Certified correlations of a spin-½ Heisenberg strip with three sites, one square and four hexagons per cell

Each cell n ∈ ℤ has spins aₙ, bₙ and cₙ of length ½ (ħ = 1), and

H = Σₙ [aₙ·bₙ + bₙ·cₙ₊₁ + 2 (aₙ·cₙ + cₙ·aₙ₊₂) + bₙ·bₙ₊₁].

Bound the mean of O = aₙ·bₙ₊₁, averaged over n, in every ground state, and then other correlations.

Bounds are rounded outwards (lower ones down, upper ones up). Widths come from the printed bounds.

The spectrum of O runs from −0.75 to 0.25. A matrix-product state of bond dimension χ = 48 has energy at most U = −2.568 per cell. A ground state of H is a trial state for H + tΣₙO, so if that operator's energy is at least L(t), then t⟨O⟩ ≥ L(t) − U.

For t = 1, that operator is the sum of the translates of

K = a₂·b₂ + 0.9 b₁·c₂ + 0.1 b₂·c₃ + 2 a₂·c₂ + 0.1 b₁·b₂ + 0.9 b₂·b₃ + 2 c₂·a₄ + a₂·b₃.

The cluster also holds c₁ and a₃, which this operator leaves free but the sectors count. The lowest sectors of K begin at −2.838 for total spin ½, −2.838 for 3/2 and −2.824 for 5/2. So ⟨O⟩ ≥ (−2.838 + 2.568)/1 ≥ −0.270.

Averaged over translations, any state's density matrix on the consecutive sites a₁, b₁, c₁, a₂, b₂, c₂, a₃, b₃, c₃, a₄, b₄ (written a₁…b₄) has equal marginals on its first and last eight spins. Minimizing the energy over all such matrices, at round values of t picked with hindsight from the optimization below, gives:

t | L(t) | ⟨O⟩
−50 | −14.999 | ≤ 0.249
−20 | −7.526 | ≤ 0.248
−10 | −5.060 | ≤ 0.250
0.5 | −2.678 | ≥ −0.220
1 | −2.607 | ≥ −0.039
2 | −2.734 | ≥ −0.083

With t optimized for each side, and shown rounded, the interval closes as follows. Each row rests on separate certificates, which are not printed. At infinite t, H drops out, which leaves a bound on O alone, such as an end of its spectrum. Widths are fractions of the operator's spectral range.

best cluster tried of each length, by L(0) | L(0) | best t (lower, upper) | ⟨O⟩ | width | time
c₁…c₃ | −3.023 | 1.093, −∞ | −0.492 to 0.25 | 74% | 0.06 s
b₁…c₃ | −2.878 | 0.85, −∞ | −0.397 to 0.25 | 65% | 0.1 s
b₁…a₄ | −2.768 | 0.94, −40 | −0.090 to 0.25 | 34% | 0.2 s
a₁…a₄ | −2.763 | 1.08, −24 | −0.045 to 0.249 | 29% | 0.5 s
a₁…b₄ | −2.763 | 1.319, −19.4 | −0.004 to 0.248 | 25% | 2 s

Without any U, a₁…b₄ allows −0.75 to 0.25; with U = −1.74999 (χ = 1), −0.475 to 0.25; with U = −2.133 (χ = 2), −0.298 to 0.25; with U = −2.345 (χ = 4), −0.168 to 0.25; with U = −2.526 (χ = 8), −0.036 to 0.25.

The same method bounds other means. The last two columns, from the density matrix that gives L(0) and from the trial state, are uncertified.

operator | spectral range | proved on a₁…b₄ | width | at L(0) | trial state
aₙ·bₙ | 1 | −0.468 to −0.028 | 44% | −0.258 | −0.283
aₙ·cₙ | 1 | −0.665 to −0.186 | 48% | −0.457 | −0.427
bₙ·bₙ₊₁ | 1 | −0.499 to −0.215 | 28% | −0.419 | −0.363
cₙ·aₙ₊₂ | 1 | −0.665 to −0.186 | 48% | −0.457 | −0.392
bₙ·cₙ | 1 | 0.012 to 0.248 | 24% | 0.180 | 0.201
cₙ·aₙ₊₁ | 1 | −0.176 to 0.237 | 41% | 0.092 | 0.131
cₙ·bₙ₊₁ | 1 | −0.370 to 0.022 | 39% | −0.176 | −0.185
aₙ·aₙ₊₁ | 1 | −0.318 to 0.141 | 46% | −0.097 | −0.134
aₙ·bₙ₊₁ | 1 | −0.004 to 0.248 | 25% | 0.180 | 0.168

The signs of ⟨cₙ·aₙ₊₁⟩, ⟨cₙ·bₙ₊₁⟩, ⟨aₙ·aₙ₊₁⟩ and ⟨aₙ·bₙ₊₁⟩ stay open.